Blume–Emery–Griffiths model on the NbO net, with J₁, K₁, h and D

The infinite NbO net consists of the integer points (x, y, z) with one or two odd coordinates, with metric R² = x² + y² + z². Each site has a spin S = 0 or ±1, and H = Σ J SᵢSⱼ + Σ K Sᵢ²Sⱼ² + Σ D Sᵢ² − Σ h Sᵢ, counting each pair once, with couplings labelled by symmetry class.

class | R² | example | pairs per site
1 | 1 | (1,0,0) to (1,1,0) | 2

Bound the ground-state energy per site, E₀, for (J₁, K₁, h, D) = (3, 2, 1, 4), (3, 1, 9, 1), (−2, 1, 1, 2) and (3, −1, 3, 2).

With spatial averages M = ⟨S⟩, Q = ⟨S²⟩, C = ⟨SᵢSⱼ⟩ and X = ⟨Sᵢ²Sⱼ²⟩, the energy per site is E = 2J₁C₁ + 2K₁X₁ − hM + DQ. An inequality that holds in every state of a small cluster can be averaged over all the cluster's symmetry images. That makes it a linear constraint on these moments in any configuration, periodic or not. Below, a, b, c, … are the values on a cluster's sites, in order, and brackets give the classes of their pairs. Each step adds a constraint that the last optimum violates, and minimizes E again. The steps were picked from a wider search, with the final certificate known.

For (3, 2, 1, 4), E = −M + 4Q + 6C₁ + 4X₁. Term by term, E ≥ −7 at the moments (M, Q, C₁, X₁) = (1, 0, −1, 0).
On the site a (1,0,0), the integer N = a has ⟨N⟩ = M and ⟨N²⟩ = Q, so N(N−1) ≥ 0 gives L₁ = −M + Q ≥ 0. It was −1 at the last optimum; now linear programming gives E ≥ −6 at (0, 0, −1, 0).
On (1,0,0), (1,1,0) [in class 1], (a+b)(a+b+1) ≥ 0 gives L₂ = M + Q + C₁ ≥ 0. It was −1; now E ≥ −9/2 at (1/2, 1/2, −1, 0).
On the sites of L₂, (a+b)(a+b−1) ≥ 0 gives L₃ = −M + Q + C₁ ≥ 0. It was −1; now E ≥ −2 at (0, 1, −1, 0).
On the sites of L₂, ab + a²b² ≥ 0 in all 3² states, so L₄ = C₁ + X₁ ≥ 0. It was −1; now E ≥ 0 at (0, 0, 0, 0).
The certificate is E = (3/2)L₂ + (5/2)L₃ + 2L₄ + 2X₁, in which no term is negative. From above, a search of periodic cells suggests S = 0 everywhere. Per cell SᵢSⱼ sums to 0 over 6 pairs, which matches the optimum, so E₀ = 0.
Relative to the ordering energy (a uniformly random configuration’s energy minus this one’s), 40/9, the gap went 158%, 135%, 101%, 45%, 0, and dropping one constraint reopens it to 23% (L₂), 11% (L₃) or 45% (L₄). For general couplings the multipliers are (D − h)/2 on L₂, (h + D)/2 on L₃, 2J₁ − D on L₄ and 2K₁ + D − 2J₁ on X₁. Varying D alone, the proof holds for 2 ≤ D ≤ 6. Below 2 the structure is beaten by S = −1 where x + y + z ≡ 0 mod 2; otherwise S = +1 (6-site cell), with moments (0, 1, −1, 1).

For (3, 1, 9, 1), E = −9M + Q + 6C₁ + 2X₁. With L₁ to L₄, E ≥ −8 at (1, 1, 0, 0).
On the sites of L₂, (a+b−1)(a+b−2) ≥ 0 gives L₅ = 1 − 3M + Q + C₁ ≥ 0. It was −1; now E ≥ −11/2 at (1/2, 1, −1/2, 1/2).
On the sites of L₂, −a² − b² + a²b² ≥ −1 in all 3² states, so L₆ = 1 − 2Q + X₁ ≥ 0. It was −1/2; now E ≥ −9/2 at (1/2, 1, −1/2, 1).
On the sites of L₂, −a − b + a² + b² + ab − a²b² ≥ 0 in all 3² states, so L₇ = −2M + 2Q + C₁ − X₁ ≥ 0. It was −1/2; now E ≥ −4 at (1/2, 1/2, 0, 0).
The certificate is E + 4 = 4L₃ + L₅ + 3L₆ + L₇. Take S = +1 where x + y + z ≡ 0 mod 2; otherwise S = 0 (6-site cell). Per cell SᵢSⱼ sums to 0 over 12 pairs, which matches the optimum, so E₀ = −4.
Relative to the ordering energy, 14/9 + 4 = 50/9, the gap went 72%, 27%, 9.0%, 0, and dropping one constraint reopens it to 27% (L₆) or 9.0% (L₇). Dropping just L₃ or L₅ costs nothing. As M = 1/2 + (1/2)L₃ − (1/2)L₅, any configuration within ε of E₀ has 1/2 − (1/2)ε ≤ M ≤ 1/2 + (1/8)ε.

For (−2, 1, 1, 2), E = −M + 2Q − 4C₁ + 2X₁. With L₁ to L₇, E ≥ −4 at (0, 0, 1, 0).
On the sites of L₂, (a−b)(a−b−1) ≥ 0 gives L₈ = Q − C₁ ≥ 0. It was −1; now E ≥ −3/2 at (1/2, 1/2, 1/2, 0).
On the sites of L₂, −ab + a²b² ≥ 0 in all 3² states, so L₉ = −C₁ + X₁ ≥ 0. It was −1/2; now E ≥ −1 at (1, 1, 1, 1).
The certificate is E + 1 = L₁ + L₈ + 2L₉ + (1 − C₁). Take S = +1 everywhere. Per cell SᵢSⱼ sums to 6 over 6 pairs, which matches the optimum, so E₀ = −1.
Relative to the ordering energy, 20/9 + 1 = 29/9, the gap went 93%, 16%, 0, and dropping one constraint reopens it to 31% (L₈) or 16% (L₉). Dropping just L₁ costs nothing. For general couplings the multipliers are h on L₁, D − h on L₈, 2K₁ on L₉ and h − 2J₁ − 2K₁ − D on (1 − C₁). Varying h alone, the proof holds for 0 ≤ h ≤ 2.

For (3, −1, 3, 2), E = −3M + 2Q + 6C₁ − 2X₁. With L₁ to L₉, E ≥ −6 at (0, 1, −1, 1).
The certificate is E + 6 = 3L₃ + (1 − Q) + 3(1 + C₁) + 2(1 − X₁). Take S = −1 where x + y + z ≡ 0 mod 2; otherwise S = +1 (6-site cell). Per cell SᵢSⱼ sums to −12 over 12 pairs, which matches the optimum, so E₀ = −6.
The simpler choice of S = 0 everywhere has moments (0, 0, 0, 0), so the certificate's nonzero terms are 1 − Q = 1, 1 + C₁ = 1 and 1 − X₁ = 1, and it lies 1 + 3·1 + 2·1 = 6 above the lower bound.

The searches whose results were kept took 0.2 s.